10 particles with the Yukawa repulsion exp(−2r)/r in a periodic 2D cell

10 identical classical particles lie in a periodic cell of area 10, which is a 1 : √2 rectangle. They and their images interact by v(r) = exp(−2r)/r. Enclose e₀, the least value of the energy per particle e.

Bounds, including those on the frustration, are rounded outwards (lower ones down, upper ones up). Gaps come from the printed bounds.

The edges are 2.659, 3.761, and the wave exp(2πik·x) with indices (n₁ n₂) has k² = q/14.142, where q = 2n₁² + n₂². Take Ewald's split v = s + w with s = ∫ exp(−τr²) exp(−1/τ) dτ/√(πτ) over τ > π, and let a hat denote the Fourier transform. Then e = b + ½ Σ s(r) + ½ Σ m ŵ(k). The first sum is over a particle's partners and images, averaged over particles, and the second over k ≠ 0, with m = |Σ exp(2πik·x)|²/100. The constant is b = [ŵ(0) − w(0)]/2 = 0.36505. Both sums are nonnegative, so e₀ ≥ 0.3650.

A Bravais lattice fits if its reciprocal basis has integer indices with determinant ±10. The best found are:
basis | q | first three r (partners) | ½ Σ s | ½ Σ m ŵ | e, at most
(2 −2) (1 4) | 12, 18 | 0.921 (2), 1.128 (2), 1.247 (2) | 0.0220 | 0.0188 | 0.4059
(2 2) (2 −3) | 12, 17 | 0.921 (2), 1.096 (2), 1.33 (2) | 0.0225 | 0.0191 | 0.4067
(1 3) (3 −1) | 11, 19 | 0.882 (2), 1.159 (2), 1.303 (2) | 0.0271 | 0.0228 | 0.4150
(2 1) (2 −4) | 9, 24 | 0.798 (2), 1.303 (2), 1.33 (2) | 0.0463 | 0.0375 | 0.4489
The best of 304 numerical descents is lower by 0.0021. Its fractional coordinates are about (0 0), (0.22 0.5), (0.28 0.17), (0.28 0.83), (0.57 0.38), (0.57 0.62), (0.65 0.12), (0.65 0.88), (0.95 0.33), (0.95 0.67). A particle's nearest partners average 0.4 at 0.94, 0.4 at 0.97, 0.8 at 0.98, 0.8 at 1.01, 0.8 at 1.03 and 0.4 at 1.07, and its verified energy gives e₀ ≤ 0.4038.

Following Delsarte and Yudin, move a function g(x) = Σ g_k cos(2πk·x)/10 from the first sum to the second. Both stay nonnegative if g lies below s summed over images and g_k ≥ −ŵ(k), and the bound rises by [g₀ − g(0)]/2. Linear programs find g, and Taylor bounds on boxes prove the inequality. Gaps are relative to the 0.0388 between b and the upper bound. Unused waves have g_k = 0, so their ½ Σ m ŵ is dropped, which is listed for the best trial on the same scale. The relaxed (dual) optimum can give an unused wave an impossible m ≤ −0.002, and the first with k² < 5.5 is named.
q up to | waves | lower bound | gap | dropped | violated | seconds
4 | 10 | 0.3714 | 84% | 46% | m(1 2) = −0.50 | 0.2
9 | 22 | 0.3807 | 60% | 38% | m(1 3) = −0.080 | 0.2
12 | 30 | 0.3846 | 49% | 20% | m(3 2) = −0.28 | 0.2
27 | 64 | 0.3962 | 20% | under 0.1% | m(2 5) = −0.37 | 0.2
44 | 100 | 0.3969 | 18% | under 0.1% | m(5 0) = −0.14 | 0.4
68 | 154 | 0.3969 | 18% | under 0.1% | m(6 1) = −0.055 | 0.2
So 0.3969 ≤ e₀ ≤ 0.4038.

Some waves of the best certificate, with m averaged over those related by symmetry (uncertified; 0 means zero within the solvers' tolerance):
indices | number | q | k | ŵ | ŵ + g_k | m, relaxed | m, trial
(0 1) | 2 | 1 | 0.266 | 0.720 | 0.717 | 0 | 0
(1 0) | 2 | 2 | 0.376 | 0.440 | 0.431 | 0 | 0.0011
(1 1) | 4 | 3 | 0.461 | 0.287 | 0.270 | 0 | 0.0012
(0 2) | 2 | 4 | 0.532 | 0.194 | 0.174 | 0 | 0.0002
(1 2) | 4 | 6 | 0.651 | 0.0954 | 0.0683 | 0 | 0.0020
(2 0) | 2 | 8 | 0.752 | 0.0498 | 0.0204 | 0 | 0.033
(0 3) | 2 | 9 | 0.798 | 0.0365 | 0.0174 | 0 | 0
(2 1) | 4 | 9 | 0.798 | 0.0365 | 0.0116 | 0 | 0.012
(1 3) | 4 | 11 | 0.882 | 0.0200 | 0 | 0.0026 | 0.16
(2 2) | 4 | 12 | 0.921 | 0.0149 | 0 | 0.24 | 0.019
(0 4) | 2 | 16 | 1.064 | 0.00485 | 0 | 0.34 | 0.14
(2 3) | 4 | 17 | 1.096 | 0.00369 | 0 | 0.32 | 0.47
(1 4) | 4 | 18 | 1.128 | 0.00281 | 0 | 0.35 | 0.21
(3 0) | 2 | 18 | 1.128 | 0.00281 | 0 | 0.092 | 0.63
(3 1) | 4 | 19 | 1.159 | 0.00215 | 0 | 0.33 | 0.13
(3 2) | 4 | 22 | 1.247 | 0.000973 | 0 | 0.13 | 0.012
(2 4) | 4 | 24 | 1.303 | 0.000578 | 0.0034 | 0 | 0.054
Over all waves, and from unrounded values, the trial's ½ Σ (ŵ + g_k) m is 52% of the gap, with 10% from (2 0), and its pairs' s − g is the rest.

The infinite triangular crystal has e = 0.39354. This cell provably frustrates it, by between 0.0033 and 0.011 per particle.